A bulk donor with Weyl spin–orbit coupling, in a Zeeman field

In effective atomic units, H = ½p² + σ·p − ½σ_z − 1/r, with Pauli matrices σ. Enclose E, the lowest level with J_z = L_z + σ_z/2 = 1/2, in the 3D continuum.

Bounds are rounded outwards (lower ones down, upper ones up). Gaps and percentages come from the printed numbers.

Without the attraction, H₀ has the lowest band ½p² − √(p_x² + p_y² + (p_z − 0.5)²). At its minimum the spin lies along the field, and the energy is E₀ = −1²/2 − 0.5 = −1.

Absorbing the coupling into a matrix gauge field costs at most (1 + 1 + 1)/2, so the diamagnetic inequality gives E ≥ −0.5 − 1.5 − 0.5 = −2.5. Giving 0.245p² to the attraction puts its lowest level in this sector, n = 1, at −0.5/0.49. Then the band of H₀ − 0.245p² starts at −1²/1.02 − 0.5 = −151/102. Together, E ≥ −2.5009. From above, the trial function e^(−λr) with nℓ, m, spin = 1s, 0, ↑ has ⟨H⟩ = 0.5λ² − λ − 0.5, and λ = 1 gives E ≤ −1.

To prove E ≥ ε, show that H − ε has no negative eigenvalue. For a share t of the kinetic energy, write H − ε = [t(p² + λ²)/2 − 1/r] + W. The bracket is diagonal in the Sturmians, which are Coulomb functions with the common exponent λ and ⟨1/r⟩ = 1, here times i^ℓ. Its entries are tλn − 1, with n = radial nodes + ℓ + 1, so only the first few are negative. If W ≥ 0, then W ≥ WP(PWP)⁻¹PW for any projector P (Aronszajn), and with P on a few Sturmians that leaves a finite matrix. For one function φ, with w = ⟨s, Wφ⟩ on each Sturmian s, the determinant changes sign, so that one negative eigenvalue is lifted, if ⟨φ, Wφ⟩ + Σw²/(tλn − 1) < 0. Sturmians left out of a table have w = 0.

Take t = 0.42, λ = 1.8 and ε = −2.05. Then the band of H₀ − 0.21p² starts at −1²/1.16 − 0.5 = −79/58. That is at least ε + tλ²/2 = −1.3696, so W ≥ 0. For the single Sturmian φ with nℓ, m, spin = 1s, 0, ↑,
  Wφ = [1.044/r + 0.43 + σ·p − ½σ_z]φ.
The table has each operator's element between s and φ at λ = 1. By scaling, w is their sum with the weights 0.43/1.8 ≈ 0.23889, 1 and −0.5/1.8 ≈ −0.27778, plus 1.044 for s = φ.
s (nℓ, m, spin) | overlap | σ·p | σ_z | w | tλn − 1 | w²/(tλn − 1)
1s, 0, ↑ | 1 | 0 | 1 | 1.005 | −0.244 | −4.139
2s, 0, ↑ | −√2/2 | 0 | −√2/2 | 0.02750 | 0.512 | 0.0015
2p, 1, ↓ | 0 | −1 | 0 | −1.000 | 0.512 | 1.953
2p, 0, ↑ | 0 | √2/2 | 0 | 0.7071 | 0.512 | 0.9765
The last column and ⟨φ, Wφ⟩ = 1.005 add up to −0.20 < 0. That lifts the bracket's only negative entry, so E ≥ −2.05.

A mixture φ = Σ c·s does better, at t = 0.34, λ = 1.8 and ε = −1.823. Then the band of H₀ − 0.17p² starts at −1²/1.32 − 0.5 = −83/66. That covers ε + tλ²/2 = −1.2722. With ⟨X⟩ for ⟨s, Xφ⟩ at λ = 1.8,
  w = ⟨s, Wφ⟩ = 1.188·n·c + 0.203⟨1⟩ + ⟨σ·p⟩ − 0.5⟨σ_z⟩.
s (nℓ, m, spin) | c | ⟨1⟩ | ⟨σ·p⟩ | ⟨σ_z⟩ | w | tλn − 1 | w²/(tλn − 1)
1s, 0, ↑ | 20 | 11.50 | −10.24 | 11.50 | 10.10 | −0.388 | −262.9
2s, 0, ↑ | −1 | −8.968 | 0 | −8.968 | 0.2875 | 0.224 | 0.37
2p, 1, ↓ | 6 | 6.667 | −20.00 | −6.667 | −1.057 | 0.224 | 4.988
2p, 0, ↑ | −6 | −6.6667 | 14.142 | −6.6667 | 1.866 | 0.224 | 15.54
3s, 0, ↑ | 0 | 0.6804 | 5.914 | 0.6804 | 5.712 | 0.836 | 39.03
3p, 1, ↓ | 0 | −3.333 | 1.414 | 3.333 | −0.9291 | 0.836 | 1.0
3p, 0, ↑ | 0 | 3.333 | −1.000 | 3.333 | −1.990 | 0.836 | 4.737
3d, 1, ↓ | 0 | 0 | 2.485 | 0 | 2.485 | 0.836 | 7.387
3d, 0, ↑ | 0 | 0 | −2.029 | 0 | −2.029 | 0.836 | 4.924
Here Σ cw = 184.2 and the last column sums to −184.9. Their total is negative, so E ≥ −1.823.

Now P takes all Sturmians with n ≤ N. The upper bound is Rayleigh–Ritz's in the same shells, with its own λ, and both are checked in interval arithmetic.
N | functions | λ | t | lower | upper | gap/binding | seconds, given λ
1 | 1 | 1.8 | 0.42 | −2.05 | −1.00 | 1.4 | 0.009
2 | 4 | 1.8 | 0.34 | −1.811 | −1.688 | 0.16 | 0.009
3 | 9 | 1.5 | 0.39 | −1.766 | −1.743 | 0.030 | 0.009
5 | 25 | 1.5 | 0.388 | −1.75529 | −1.75477 | 6.9e-4 | 0.01
7 | 49 | 1.5 | 0.388 | −1.7550595 | −1.7550482 | 1.5e-5 | 0.02
10 | 100 | 1.5 | 0.38 | −1.755054595 | −1.755054565 | 4.0e-8 | 0.02
The binding energy obeys 0.755054565 ≤ E₀ − E ≤ 0.755054595, and relative gaps use its lower end. The earlier lower bounds fall short of the best upper one by 98.7% (diamagnetic inequality), 98.8% (shared kinetic energy), 39% (one-function projection) and 9.0% (mixture).

Perturbation theory from −1/2 adds −0.5 at first order, and −1.5 (ℓ = 1) at second order. Its total, −2.500, is below the best lower bound by 98.7% of the binding energy.

Keeping only the lowest angular momenta, at N = 7 and the same λ, with t searched afresh:
max ℓ | its weight in ψ at N = 10 (uncertified) | lower | upper
0 | 0.64756 | −2.04 | −0.99
1 | 0.33080 | −1.778 | −1.730
2 | 0.02076 | −1.75589 | −1.7539
3 | 8.5e-4 | −1.755084 | −1.755009
4 | 2.8e-5 | −1.7550600 | −1.7550470

The best Ritz function's moments (uncertified), with the first trial's in brackets, are ⟨1/r⟩ ≈ 1.32 (1.00), ⟨r⟩ ≈ 1.09 (1.50), ⟨σ·p⟩ ≈ −1.39 (0) and ⟨σ_z⟩ ≈ 0.802 (1.00).

Other levels, bounded the same way:
sector | level | lower | upper | level − E ≥ | ≤
J_z = −1/2 | 1 | −1.37328 | −1.37327 | 0.38177 | 0.38179
J_z = 3/2 | 1 | −1.25430 | −1.25427 | 0.50075 | 0.50079
J_z = −3/2 | 1 | −1.14260 | −1.14259 | 0.61245 | 0.61247

The sector's lowest level of H + gσ_z is concave in g, and its slope is the mean ⟨σ_z⟩. So the chords between lower bounds at ±g and E ≤ −1.755054565 enclose that mean.
g | lower at g | lower at −g | mean ≥ | ≤
0.1 | −1.676510278 | −1.836650590 | 0.785 | 0.816
0.01 | −1.747051498 | −1.763088048 | 0.8003 | 0.8034
0.002 | −1.753451526 | −1.756658879 | 0.80151 | 0.80216